A parabolic quantum dot with Dresselhaus coupling in a magnetic field

An electron in the continuum plane has H = ½π² + ½r² + (1/3)(σ_xπ_x − σ_yπ_y) + ½σ_z, with π = p + 0.75(−y, x) for a field B = 1.5, Pauli matrices σ and ħ = m = e = 1. Enclose E, the lowest level with J = L_z − σ_z/2 = −3/2.

Bounds, including intermediate ones, are rounded outwards (lower ones down, upper ones up). Relative gaps and percentages come from the printed numbers.

The Fock–Darwin frequencies are Ω = √(1 + 0.5625) = 1.25 and Ω ± B/2 = 2 and 0.5. With n₊ and n₋ circular quanta, L_z = n₊ − n₋ and the energy is 1.25 + 2n₊ + ½n₋ + ½σ_z. The coupling raises n₊ while turning ↓ to ↑, with the squared element (1/3·2)²(n₊ + 1)/1.25 = (16/45)(n₊ + 1), and raises n₋ while turning ↑ to ↓, with (1/45)(n₋ + 1). The sector is a chain with energies aᵢ and bonds bᵢ from i to i + 1:
i | n₊, n₋, spin | aᵢ | bᵢ²
0 | 0, 1, ↑ | 2.25 | 2/45
1 | 0, 2, ↓ | 1.75 | 16/45
2 | 1, 2, ↑ | 4.75 | 1/15
3 | 1, 3, ↓ | 4.25 | 32/45
4 | 2, 3, ↑ | 7.25 | 4/45
5 | 2, 4, ↓ | 6.75 | 16/15
6 | 3, 4, ↑ | 9.75 | 1/9
7 | 3, 5, ↓ | 9.25 | 64/45

Read as a gauge field, the coupling costs 1/9, and the diamagnetic inequality gives H ≥ 1 − 1/9 − 0.5 = 7/18. Completing a square on each mode instead leaves 1.25 − 0.5 − 8/45 for ↓ and 1.25 + 0.5 − 2/45 for ↑, so H ≥ 103/180.

Cutting the chain gives upper bounds. For lower bounds, Cauchy–Schwarz trades each bond b of the tail for shifts −w and −b²/w of its two sites. If the tail then stays above ε, there are at most as many levels below ε as negative pivots dᵢ = aᵢ − ε − bᵢ²/dᵢ₊₁.

Keep 3 sites, with w alternating between 0.027 and 0.15 from b₂ on. Site 3 becomes 4.25 − 0.15 − (1/15)/0.027 ≥ 1.63086, and site 4 becomes 7.25 − 0.027 − (32/45)/0.15 ≥ 2.48225. Every two sites these rise by 1.7 and 0.13. At ε = 1.57165:
  d₂ = 3.17835 − 0.027 ≈ 3.15135
  d₁ = 0.17835 − (16/45)/3.15135 ≈ 0.0655236
  d₀ = 0.67835 − (2/45)/0.0655236 ≈ 0.000053
With no negative pivots, E ≥ 1.57165. The plain cut at ε = 1.57251 has
  d₂ = 3.17749
  d₁ = 0.17749 − (16/45)/3.17749 ≈ 0.065592
  d₀ = 0.67749 − (2/45)/0.065592 ≈ −0.00010
With one negative pivot, E ≤ 1.57251.

Keep 6 sites, with w alternating between 0.15 and 0.015 from b₅ on. Site 6 becomes 9.75 − 0.015 − (16/15)/0.15 ≥ 2.6238888888, and site 7 becomes 9.25 − 0.15 − (1/9)/0.015 ≥ 1.6925925925. Every two sites these rise by 0.13 and 1.0. At ε = 1.5716824559:
  d₅ = 5.1783175441 − 0.15 ≈ 5.028
  d₄ = 5.6783175441 − (4/45)/5.028 ≈ 5.66064
  d₃ = 2.6783175441 − (32/45)/5.66064 ≈ 2.55269374
  d₂ = 3.1783175441 − (1/15)/2.55269374 ≈ 3.1522013416
  d₁ = 0.1783175441 − (16/45)/3.1522013416 ≈ 0.065521590725
  d₀ = 0.6783175441 − (2/45)/0.065521590725 ≈ 0.00000000094
With no negative pivots, E ≥ 1.5716824559. The plain cut at ε = 1.5716824597 has
  d₅ = 5.1783175403
  d₄ = 5.6783175403 − (4/45)/5.1783 ≈ 5.661152
  d₃ = 2.6783175403 − (32/45)/5.661152 ≈ 2.5527051
  d₂ = 3.1783175403 − (1/15)/2.5527051 ≈ 3.15220145401
  d₁ = 0.1783175403 − (16/45)/3.15220145401 ≈ 0.0655215909474
  d₀ = 0.6783175403 − (2/45)/0.0655215909474 ≈ −0.00000000056
With one negative pivot, E ≤ 1.5716824597.

In exact arithmetic, with gaps relative to the oscillator energy 1.25:
sites | first w | lower | upper | relative gap | seconds
1 | 0.71 | 1.53 | 2.26 | 0.58 | 0.03
2 | 0.15 | 1.53 | 1.68 | 0.12 | 0.03
3 | 0.027 | 1.57165 | 1.57251 | 6.9e-4 | 0.04
4 | 0.15 | 1.571674 | 1.571722 | 3.8e-5 | 0.04
5 | 0.018 | 1.57168245 | 1.57168259 | 1.1e-7 | 0.04
6 | 0.15 | 1.5716824559 | 1.5716824597 | 3.0e-9 | 0.04

The eigenstate's weights on sites 0 to 5 are about 0.08527, 0.88281, 0.03159, 3.2e-4, 7.2e-6 and 2.5e-8 (uncertified). They give ⟨σ_z⟩ ≈ −0.766. Second-order perturbation theory from site 1 gives 1.75 − (2/45)/0.5 − (16/45)/3 ≈ 1.5426, which is below the best lower bound by 2.3% of 1.25.

The lowest level at six values of J:
J | without the coupling | lower | upper
3/2 | 2.75 | 2.52864 | 2.52865
1/2 | 0.75 | 0.63550 | 0.63551
−1/2 | 1.25 | 1.10211 | 1.10212
−3/2 | 1.75 | 1.57168 | 1.57169
−5/2 | 2.25 | 2.04354 | 2.04355
−7/2 | 2.75 | 2.51723 | 2.51724
Of these, J = 1/2 is the lowest. Any other J has n₊ ≥ 2 or n₋ ≥ 4, so its quanta carry at least 2. Completing squares with a share 0.3 of that energy absorbs the coupling, and leaves at least 1.25 + 0.7·2 + min(−0.5 − (8/45)/0.3, 0.5 − (2/45)/0.3) ≥ 1.557, so J = 1/2 is the ground state.